Casimir bounds for Ni₁₃Cu as a polyhedron of 12 triangles and 6 quadrilaterals

Sites 1…13 are Ni²⁺ (s = 1); site 14 is Cu²⁺ (s = 1/2). H = Σ J Sᵢ·Sⱼ over 30 bonds (model values, cm⁻¹):
J = 20 on 9–14, 11–14, 13–14
J = 12 on 8–9, 8–10, 8–12, 8–13, 9–10, 10–11, 10–12, 11–12, 12–13
J = 4 on the path 1–2–…–8, 1–6, 1–10, 2–5, 2–10, 2–12, 3–12, 4–7, 4–8, 4–12, 6–8, 6–10
Bound E₀, the lowest of its 3,188,646 energies, by splitting H into solvable pieces.

Bounds are rounded outwards (lower ones down, upper ones up). Gaps, the slack and its shares come from the printed numbers.

If H is a sum of pieces, E₀ is at least the sum of their lowest eigenvalues. S(A) sums the spins on the sites A, so S(A)² = Σ s(s+1) + 2Σ Sᵢ·Sⱼ. Two such spins of sizes a and b, coupled to c (written a ⊗ b → c), have S(A)·S(B) = [c(c+1) − a(a+1) − b(b+1)]/2. Images are under the 6 symmetries generated by (1 3)(4 6)(9 13)(10 12) and (1 7)(2 4)(8 10)(11 13).

Minimizing each bond, E₀ ≥ −18×4×1×(1 + 1) − 9×12×1×(1 + 1) − 3×20×(1/2)×(1 + 1) = −420. That would need S₈·S(4,6,7,9,10,12,13) = −7×2 = −14, below its minimum −8.

A star is a site with some of its neighbours. A linear program shares the couplings among stars:
  2 S₈·S(4,6,9,10,12,13) ≥ −2×1×(6 + 1) = −14; likewise S₁₀·S(2,6,8,9,11,12) and S₁₂·S(2,4,8,10,11,13)
  4 S₈·S(7,9,10,12,13) ≥ −4×1×(5 + 1) = −24; likewise S₁₀·S(1,8,9,11,12) and S₁₂·S(3,8,10,11,13)
  2 S₂·S(1,3,5,10) ≥ −2×1×(4 + 1) = −10 [6 images]
  6 S₉·S(8,10,14) ≥ −6×1×(5/2 + 1) = −21; likewise S₁₁·S(10,12,14) and S₁₃·S(8,12,14)
  14 S₁₄·S(9,11,13) ≥ −14×(1/2)×(3 + 1) = −28
Pairs in several pieces get their full J: 2×2 = 4 on 1–2, 2–5, 2–10; 6 + 4 + 2 = 12 on 8–9; 2×4 + 2×2 = 12 on 8–10; 14 + 6 = 20 on 9–14 (and pairs equivalent by symmetry). So E₀ ≥ −3×14 − 3×24 − 6×10 − 3×21 − 28 = −265. No weights do better: ⟨Sᵢ·Sⱼ⟩ = −1.5 on 1–2; −1 on 1–10, 2–5, 2–10; −17/12 on 8–9; −13/12 on 8–10; −2/3 on 9–14 (and images) obeys all such inequalities at this energy. But it makes S(8,9,10)² = 6 + 2×(−2×17/12 − 13/12) = −11/6, below its minimum 0.

Adding triangles:
  2 S₂·S(1,3,5,10,12) ≥ −2×1×(5 + 1) = −12; likewise S₄·S(3,5,7,8,12) and S₆·S(1,5,7,8,10)
  2 S₅·S(2,4,6) ≥ −2×1×(3 + 1) = −8
  20 S₁₄·S(9,11,13) ≥ −20×(1/2)×(3 + 1) = −40
  S(1,2,10)² ≥ 0; likewise S(1,6,10)², S(2,3,12)², S(3,4,12)², S(4,7,8)² and S(6,7,8)²
  6 S(8,9,10)² ≥ 0; likewise S(8,12,13)² and S(10,11,12)²
Pairs in several pieces get their full J: 2×2 = 4 on 1–2, 1–10, 2–5, 2–10 (and pairs equivalent by symmetry). Subtract the squares' s(s+1) terms, 72×2 = 144. So E₀ ≥ −3×12 − 8 − 40 − 144 = −228. Bicliques such as S(2,4)·S(3,5,12) gain nothing.

S(A)², S(B)² and S(A)·S(B) commute, so mixed pieces are solvable too, bonded or not:
  (18/5) S₂·S(1,3,5,10,12) + (2/5) S(1,3,5,10,12)² is least at 1 ⊗ 4 → 3: (18/5)×(−5) + (2/5)×20 = −10 [3 images]
  −(4/5) S₅·S(1,2,3,10,12) + (1/5) S(1,2,3,10,12)² is least at 1 ⊗ 2 → 3: −(4/5)×2 + (1/5)×6 = −2/5 [3 images]
  (37/10) S₈·S(9,10,12,13) + (5/8) S(9,10,12,13)² is least at 1 ⊗ 2 → 1: (37/10)×(−3) + (5/8)×6 = −147/20 [3 images]
  −3 S₉·S(11,12,13,14) + S(11,12,13,14)² is least at 1 ⊗ 3/2 → 5/2: −3×(3/2) + (15/4) = −3/4 [3 images]
  −(19/10) S₁₄·S(8,9,10,12) + (1/4) S(8,9,10,12)² is least at 1/2 ⊗ 1 → 3/2: −(19/10)×(1/2) + (1/4)×2 = −9/20 [3 images]
  −(6/5) S(1,10)·S(3,12) + (2/5) S(1,10)² + (2/5) S(3,12)² is least at 2 ⊗ 2 → 4: −(6/5)×4 + (2/5)×6 + (2/5)×6 = 0 [3 images]
  (6/5) S₅·S(2,4,6) ≥ −(6/5)×1×(3 + 1) = −24/5
  (91/20) S₉·S(8,10,14) + (37/40) S(8,10,14)² is least at 1 ⊗ 3/2 → 1/2: (91/20)×(−5/2) + (37/40)×(15/4) = −253/32 [3 images]
  (327/20) S₁₄·S(9,11,13) + (11/8) S(9,11,13)² is least at 1/2 ⊗ 2 → 3/2: (327/20)×(−3/2) + (11/8)×6 = −651/40
Pairs in several pieces get their full J: 18/5 + 2/5 = 4 on 1–2, 2–10; 4/5 + 2/5 − 6/5 = 0 on 1–3, 1–8; 2×4/5 − 2×4/5 = 0 on 1–5, 5–8; 4×4/5 + 2×2/5 = 4 on 1–10; 18/5 + 6/5 − 4/5 = 4 on 2–5; 91/20 + 37/10 + 2 + 5/4 + 1/2 = 12 on 8–9; 2×37/10 + 37/20 + 5/4 + 4/5 + 3×1/2 + 2/5 − 6/5 = 12 on 8–10; 2×5/4 + 1/2 − 3 = 0 on 8–11; 2 + 2×37/20 − 3×19/10 = 0 on 8–14; 11/4 + 2 + 5/4 − 2×3 = 0 on 9–11; 327/20 + 91/20 + 2×2 − 19/10 − 3 = 20 on 9–14 (and pairs equivalent by symmetry). Subtract the squares' s(s+1) terms, (1719/40)×2 + (231/40)×(3/4) = 2889/32. So E₀ ≥ −3×10 − 3×2/5 − 3×147/20 − 3×3/4 − 3×9/20 − 24/5 − 3×253/32 − 651/40 − 2889/32 = −7677/40.

Any state's mean energy bounds E₀ from above. A collinear state with 2, 4, 6, 9, 11, 13 down frustrates 1–10, 3–12, 7–8, 8–10, 8–12, 10–12 and gives −6×12 − 3×10 − 15×4 + 3×4 + 3×12 = −114. In a coupled state Sᵢ acts as gᵢS(A) (projection theorem), with g = 1 at first. Joining A to B adds the energy K times the product S(A)·S(B), where K = Σ J gᵢgⱼ over the bonds between them:
  Align S(1,5,7) to 3: g = 1/3.
  Align S(2,4) to 2: g = 1/2.
  Align S(9,11) to 2: g = 1/2.
  S₈ with S₁₂, 1 ⊗ 1 → 1: product (2 − 2 − 2)/2 = −1, K = 12, energy −12; g scales by 1/2 and 1/2.
  S(1,5,7) with S₆, 3 ⊗ 1 → 2: product (6 − 12 − 2)/2 = −4, K = 3×4×(1/3) = 4, energy −16; g scales by (12 − 4)/6 = 4/3 and −1/3.
  S(9,11) with S₁₀, 2 ⊗ 1 → 1: product (2 − 6 − 2)/2 = −3, K = 2×12×(1/2) = 12, energy −36; g scales by (6 − 3)/2 = 3/2 and −1/2.
  S(9,10,11) with S₁₃, 1 ⊗ 1 → 2: product (6 − 2 − 2)/2 = 1, K = 0, energy 0; g scales by 1/2 and 1/2.
  S(8,12) with S(9,10,11,13), 1 ⊗ 2 → 1: product (2 − 2 − 6)/2 = −3, K = 2×12×(3/8)×(1/2) + 2×12×(−1/4)×(1/2) + 2×12×(1/2)×(1/2) = 7.5, energy −22.5; g scales by (2 − 3)/2 = −1/2 and 3/2.
  S(8…13) with S₁₄, 1 ⊗ 1/2 → 1/2: product (0.75 − 2 − 0.75)/2 = −1, K = 2×20×(9/16) + 20×(3/4) = 37.5, energy −37.5; g scales by (2 − 1)/0.75 = 4/3 and −1/3.
  S(2,4) with S(8…14), 2 ⊗ 1/2 → 5/2: product (8.75 − 6 − 0.75)/2 = 1, K = 4×(−1/2)×(1/2) + 3×4×(−1/3)×(1/2) = −3, energy −3; g scales by (6 + 1)/8.75 = 4/5 and 1/5.
  S(1,5,6,7) with S₃, 2 ⊗ 1 → 3: product (12 − 6 − 2)/2 = 2, K = 0, energy 0; g scales by (6 + 2)/12 = 2/3 and 1/3.
  S(1,3,5,6,7) with S(2,4,8…14), 3 ⊗ 5/2 → 1/2: product (0.75 − 12 − 8.75)/2 = −10, K = 4×4×(8/27)×(2/5) + 4×(−1/10)×(8/27) + 2×4×(1/3)×(2/5) + 4×(−1/15)×(1/3) + 4×(−2/9)×(−1/15) + 4×(−2/9)×(−1/10) + 4×(−1/15)×(8/27) = 1144/405, energy −2288/81.
So E₀ ≤ −12 − 16 − 36 − 22.5 − 37.5 − 3 − 2288/81 = −12575/81, with S = 1/2.

method | certified E₀ | relative gap to −168.11
30 bonds | ≥ −420.00 | 150%
+ 470 stars | ≥ −265.00 | 58%
+ 13 triangles | ≥ −228.00 | 36%
+ 33 bicliques | ≥ −228.00 | 36%
23 pieces as above | ≥ −191.93 | 14%
best mixed pieces found on pairs, ≤ 6 connected sites, stars or bicliques (0.3 s) | ≥ −190.64 | 13%
SDP, ⟨O†O⟩ ≥ 0 for O linear in the spins (25 moments, <0.1 s) | ≥ −258.92 | 54%
SDP, O quadratic (811 moments, 0.9 s) | ≥ −175.59 | 4.4%
collinear | ≤ −114.00 | 32%
coupled | ≤ −155.24 | 7.7%
matrix-product state (80 multiplets kept, S = 1/2, 2 s) | ≤ −168.11 | 0

Uncertified ⟨Sᵢ·Sⱼ⟩, averaged over images, in the matrix-product state (coupled state in brackets): −1.241 (−1.284) on 1–2, 0.181 (0.239) on 1–10, −1.235 (−1.235) on 2–5, −0.517 (−0.187) on 2–10, −1.018 (−0.938) on 8–9, −0.082 (−0.083) on 8–10, −0.616 (−0.625) on 9–14. The last split's slack, −168.11 + 191.925 = 23.815, divides among its pieces by how far their means in that state (from unrounded correlations) exceed their minima:
piece | mean | minimum | share with images
3.7 S₈·S(9,10,12,13) + 0.625 S(9,10,12,13)² | −5.45 | −7.35 | 24%
−1.2 S(1,10)·S(3,12) + 0.4 S(1,10)² + 0.4 S(3,12)² | 1.4 | 0 | 18%
−3 S₉·S(11,12,13,14) + S(11,12,13,14)² | 0.43 | −0.75 | 15%
4.55 S₉·S(8,10,14) + 0.925 S(8,10,14)² | −6.74 | −253/32 | 15%
3.6 S₂·S(1,3,5,10,12) + 0.4 S(1,3,5,10,12)² | −9.21 | −10 | 10%
−1.9 S₁₄·S(8,9,10,12) + 0.25 S(8,9,10,12)² | 0.24 | −0.45 | 9%
−0.8 S₅·S(1,2,3,10,12) + 0.2 S(1,2,3,10,12)² | 0.21 | −0.4 | 8%
1.2 S₅·S(2,4,6) | −4.45 | −4.8 | 1%
16.35 S₁₄·S(9,11,13) + 1.375 S(9,11,13)² | −16.01 | −16.275 | 1%
Rounding makes the shares total 101%.